The third gap of the optical superlattice 0.8 cos 6x − 1.5 cos 8x

An atom on the infinite line has H = −d²/dx² + V with V = 0.8 cos 6x − 1.5 cos 8x, of period π, in recoil units. Bound the gap between bands 3 and 4.

Bounds are rounded outwards (lower ones down, upper ones up). Percentages, and bounds on the gap for this V, come from the printed numbers.

V is even, so by Floquet theory gap n lies between the levels aₙ and bₙ that grow out of cos nx and sin nx. Here they are a₃ and b₃, of antiperiod π. Adding the amplitudes gives V ≥ v = −2.3.

a₃ is the second level among cos x, cos 3x, cos 5x, …, where
V cos x = 0.4 cos 5x − 0.35 cos 7x − 0.75 cos 9x
V cos 3x = 0.4 cos 3x − 0.75 cos 5x + 0.4 cos 9x − 0.75 cos 11x
V cos 5x = 0.4 cos x − 0.75 cos 3x + 0.4 cos 11x − 0.75 cos 13x
Twice the mean of f(H − E)g, for f and g up to cos 5x, is the matrix

  [1 − E, 0, 0.4]
  [0, 9.4 − E, −0.75]
  [0.4, −0.75, 25 − E]

At E = 9.365 its pivots in Gaussian elimination (exact in sign) are −8.37, 0.0350 and −0.417. As two are negative, min–max gives a₃ < 9.365. On the omitted waves H − E ≥ q² + v − E, where q ≥ 7 is the wave number. So the Schur complement is at least the matrix minus Σ uuᵀ/(q² + v − E), with u each wave's column of couplings. For the lower bound take E = 9.356:

omitted | u | denominator
cos 7x | (−0.35, 0, 0) | 49 − 2.3 − 9.356 = 37.344
cos 9x | (−0.75, 0.4, 0) | 81 − 2.3 − 9.356 = 69.344
cos 11x | (0, −0.75, 0.4) | 121 − 2.3 − 9.356 = 109.344
cos 13x | (0, 0, −0.75) | 169 − 2.3 − 9.356 = 157.344

The entries that change are
(1, 1): −8.356 − 0.1225/37.344 − 0.5625/69.344 ≈ −8.367392
(1, 2): 0 + 0.3/69.344 ≈ 0.004326
(2, 2): 0.044 − 0.16/69.344 − 0.5625/109.344 ≈ 0.036548
(2, 3): −0.75 + 0.3/109.344 ≈ −0.747256
(3, 3): 15.644 − 0.16/109.344 − 0.5625/157.344 ≈ 15.638962

The pivots become −8.37, 0.0366 and 0.389. As only one is negative, a₃ ≥ 9.356.

b₃ is the second level among sin x, sin 3x, sin 5x, …, where
V sin x = −0.4 sin 5x + 1.15 sin 7x − 0.75 sin 9x
V sin 3x = −0.4 sin 3x + 0.75 sin 5x + 0.4 sin 9x − 0.75 sin 11x
V sin 5x = −0.4 sin x + 0.75 sin 3x + 0.4 sin 11x − 0.75 sin 13x
Up to sin 5x the matrix is

  [1 − E, 0, −0.4]
  [0, 8.6 − E, 0.75]
  [−0.4, 0.75, 25 − E]

At E = 8.566 its pivots are −7.57, 0.0340 and −0.0890. As two are negative, b₃ < 8.566. For the lower bound take E = 8.558:

omitted | u | denominator
sin 7x | (1.15, 0, 0) | 49 − 2.3 − 8.558 = 38.142
sin 9x | (−0.75, 0.4, 0) | 81 − 2.3 − 8.558 = 70.142
sin 11x | (0, −0.75, 0.4) | 121 − 2.3 − 8.558 = 110.142
sin 13x | (0, 0, −0.75) | 169 − 2.3 − 8.558 = 158.142

The entries that change are
(1, 1): −7.558 − 1.3225/38.142 − 0.5625/70.142 ≈ −7.600693
(1, 2): 0 + 0.3/70.142 ≈ 0.004277
(2, 2): 0.042 − 0.16/70.142 − 0.5625/110.142 ≈ 0.034612
(2, 3): 0.75 + 0.3/110.142 ≈ 0.752724
(3, 3): 16.442 − 0.16/110.142 − 0.5625/158.142 ≈ 16.436990

The pivots become −7.60, 0.0346 and 0.0991. As only one is negative, b₃ ≥ 8.558.

So 0.79 ≤ a₃ − b₃ ≤ 0.807. With other numbers of waves in each sector:

waves | b₃ | a₃ | uncertainty/gap | time
2 | [8.552, 8.601] | [9.350, 9.401] | 13% | 2 ms
3 | [8.5582, 8.5659] | [9.3569, 9.3641] | 1.9% | 2 ms
4 | [8.5582, 8.5659] | [9.3569, 9.3641] | 1.9% | 3 ms
5 | [8.5582, 8.5637] | [9.3569, 9.3619] | 1.3% | 2 ms
6 | [8.5583885, 8.5583962] | [9.3570798, 9.3570883] | 0.0020% | 2 ms
7 | [8.55838861, 8.55838888] | [9.35708001, 9.35708027] | 6.6×10⁻⁵% | 2 ms

The gap therefore lies in [0.79869113, 0.79869166]. Against a₃ ≈ 9.357080, the upper bound from three waves, 9.364070, is 0.006990 too high and the lower one, 9.356906, is 0.000174 too low. Using the smallest denominator throughout would leave it 0.011545 too low. Aronszajn's projection of V − v on the same waves leaves it 0.000146 too low.

Perturbatively, a₃ − b₃ is about twice the amplitude for scattering from wave number −3 to 3. Keeping only forward steps:
−3 → 3: 0.4
Twice that is about 0.800, which is 1.00 times the true value.

Changing one amplitude:

amplitude of cos 8x | a₃ − b₃
1.5 | [0.798, 0.799]
0 | [0.799, 0.800]
−0.75 | [0.799, 0.800]
−1.5 | [0.798, 0.799]
−3 | [0.794, 0.795]
−4.5 | [0.789, 0.790]